Weighted cluster bounds for the two-orbital Hubbard model on the anisotropic triangular lattice at n = 2

Spin-½ electrons move on an infinite two-dimensional lattice. Each site i also has a second orbital, labelled i′. The bond vectors, in the lattice basis, are of two types:
  α (sides): (1,0), (0,1), with t = 1, t′ = 0.5
  β (one diagonal): (1,1), with t = 0.7, t′ = 0.35
Each site has six bonds.

  H = Σ_bonds [−t T_ij − t′ T_i′j′] + Σ_sites [U d_i + U₂ d_i′ + U′ n_i n_i′],

with T_ij = Σ_σ (c†_iσ c_jσ + h.c.), n_i = n_i↑ + n_i↓ and d_i = n_i↑ n_i↓. Here U = 6, U₂ = 6 and U′ = 6. There are n = 2 electrons per site, and e is the ground-state energy per site. How well do clusters of 2 to 4 sites bound e from below?

Bounds are rounded outwards (lower ones down, upper ones up), and levels are rounded down unless marked “about”. Unless stated otherwise, gaps and percentages come from the printed numbers.

Single bonds. Sharing each site's terms equally among its bonds writes H − μ Σ (n_i + n_i′), with μ = 6, as a sum of two-site operators h.
  α, 2 per cell: h = −T_12 − 0.5 T_1′2′ + (d_1 + d_1′ + d_2 + d_2′) + (n_1 n_1′ + n_2 n_2′) − (n_1 + n_1′ + n_2 + n_2′). With N = 0 to 8 electrons the lowest levels are 0, −2, −1.5 − 0.5√17 ≥ −3.5616, −4.1691, −2.5 − 0.5√13 ≥ −4.3028, −3.1691, 0.5 − 0.5√17 ≥ −1.5616, 1 and 4.
  β, 1 per cell: h = −0.7 T_12 − 0.35 T_1′2′ + (d_1 + d_1′ + d_2 + d_2′) + (n_1 n_1′ + n_2 n_2′) − (n_1 + n_1′ + n_2 + n_2′). The levels are 0, −1.7, −1.5 − 0.1√221 ≥ −2.9867, −3.4643, −3.4688, −2.4643, 0.5 − 0.1√221 ≥ −0.9867, 1.3 and 4.
A cell has ⟨Σ (n_i + n_i′)⟩ = 2, so e ≥ 2 × (−4.3028) − 3.4688 + 6 × 2 = −0.0744.

Upper bounds come from trial states. Uncorrelated sites, filled at random so as to minimize just the on-site terms, have energy 6. A Hartree–Fock state in a doubled cell (local spins up to 0.47 per orbital, hardly any net spin) gives e ≤ 5.2462. Separate strips holding 11/15 of the bonds, in matrix-product states of bond dimension 50, give e ≤ 5.4154. A gap is the distance from a lower bound to 5.2462, relative to the energy 6 − 5.2462 = 0.7538 gained over the uncorrelated sites.

Anderson's clusters. Averaging a ground state over the lattice's symmetries keeps its energy and gives equivalent terms equal means. So if a cluster operator h has the same total coefficient, for each type of term, as one cell of H − μ Σ (n_i + n_i′), then e − 2μ = ⟨h⟩, which is at least the lowest level λ of h over all sectors of particle number and Sᶻ. Each bound has its own best μ, and a cluster's means refer to a mixture of the lowest states of h with the right density. The table gives the lower bound on e when each total is shared equally, and when the shares are optimized. Sites are named by position, so 10 is the site at (1,0).
row | sites | shape | bonds | largest sector | equal weights | optimized | gap | seconds
(a) | 00 01 11 | triangle | 2α 1β | 400 | 3.0397 | 3.0641 | 289% | 0.4
(b) | 00 01 10 11 | two triangles | 4α 1β | 4900 | 3.7205 | 3.8199 | 189% | 4

Number the sites as listed, from 1. Row (a) has bonds α 12 23, β 13. Its optimized weights, at μ = 10.66, round to
  h = −2(T_12 + T_23)/2 − (T_1′2′ + T_2′3′)/2 − 0.7 T_13 − 0.35 T_1′3′ + 3.55(d_1 + d_3)/2 + 2.45 d_2 + 3.7(d_1′ + d_3′)/2 + 2.3 d_2′ + 3.57(n_1 n_1′ + n_3 n_3′)/2 + 2.43 n_2 n_2′ − 6.62(n_1 + n_3)/2 − 4.04 n_2 − 6.65(n_1′ + n_3′)/2 − 4.01 n_2′.
With 0, 1, 2, … electrons the lowest levels are about 0.00, −5.44, −10.25, −13.63, −16.42, −17.73, −18.256, −18.245, −17.52, −15.99, −13.52, −10.66, −6.64. The proved minimum gives e ≥ −18.2559 + 10.66 × 2 = 3.0641.

Row (b) has bonds α 12 13 24 34, β 14. In its certificate, at μ = 9.66, h is the sum over rows of the coefficient times the average of the operators.
operators | equal share | mean at equal shares (uncertified) | optimized coefficient, rounded
d_i, total 6:
  d_1, d_4 | 1/2 | 0.09 | 5.55
  d_2, d_3 | 1/2 | 0.37 | 0.45
d_i′, total 6:
  d_1′, d_4′ | 1/2 | 0.30 | 3.98
  d_2′, d_3′ | 1/2 | 0.03 | 2.02
n_i n_i′, total 6:
  n_1 n_1′, n_4 n_4′ | 1/2 | 0.77 | 4.62
  n_2 n_2′, n_3 n_3′ | 1/2 | 0.82 | 1.38
n_i, total −9.66:
  n_1, n_4 | 1/2 | 0.69 | −7.8
  n_2, n_3 | 1/2 | 1.31 | −1.86
n_i′, total −9.66:
  n_1′, n_4′ | 1/2 | 1.27 | −6.85
  n_2′, n_3′ | 1/2 | 0.73 | −2.81
The terms that leave no choice add −2(T_12 + T_13 + T_24 + T_34)/4 − (T_1′2′ + T_1′3′ + T_2′4′ + T_3′4′)/4 − 0.7 T_14 − 0.35 T_1′4′.
The levels are about 0.00, −4.85, −8.94, −11.23, −13.11, −14.30, −15.09, −15.43, −15.500, −15.496, −15.16, −14.43, −13.46, −11.92, −10.30, −6.84, −2.64. The proved minimum gives e ≥ −15.5003 + 9.66 × 2 = 3.8197. A separate certificate, not shown, has less rounded coefficients, and its own minimum over all particle numbers gives 3.8199. Equal weights let ⟨n_2⟩ exceed ⟨n_1⟩ by 0.62, and the optimum brings both to about 0.73.

Reweighting (b) gains 0.0994, or 6.5% of its gap at equal weights. By the unrounded bounds of separate runs, reweighting only n_i with n_i′ gives 14% of that gain, only n_i n_i′ gives 2% and only d_i with d_i′ gives 2%. Reweighting all but n_i with n_i′ gives 5%, all but n_i n_i′ gives 44% and all but d_i with d_i′ gives 19%.

The gap 1.4263 of (b) splits among the terms of H by the difference of their uncertified means:
term | coefficient per site | mean in the bound | in the best trial state | part of the gap
T_ij on α bonds | −2 | 0.8135 | 0.5326 | 0.5618
T_i′j′ on α bonds | −1 | 0.6632 | 0.3122 | 0.3510
T_ij on β bonds | −0.7 | 1.2262 | 0.0000 | 0.8583
T_i′j′ on β bonds | −0.35 | 0.4737 | 0.0000 | 0.1658
d_i | 6 | 0.07879 | 0.07877 | −0.0001
d_i′ | 6 | 0.3084 | 0.0252 | −1.6992
n_i n_i′ | 6 | 0.8019 | 1.0000 | 1.1886
These approximate parts add up to 1.4262.

Result: 3.8199 ≤ e ≤ 5.2462, a gap of 189%. The lower bound comes from the separate certificate for row (b).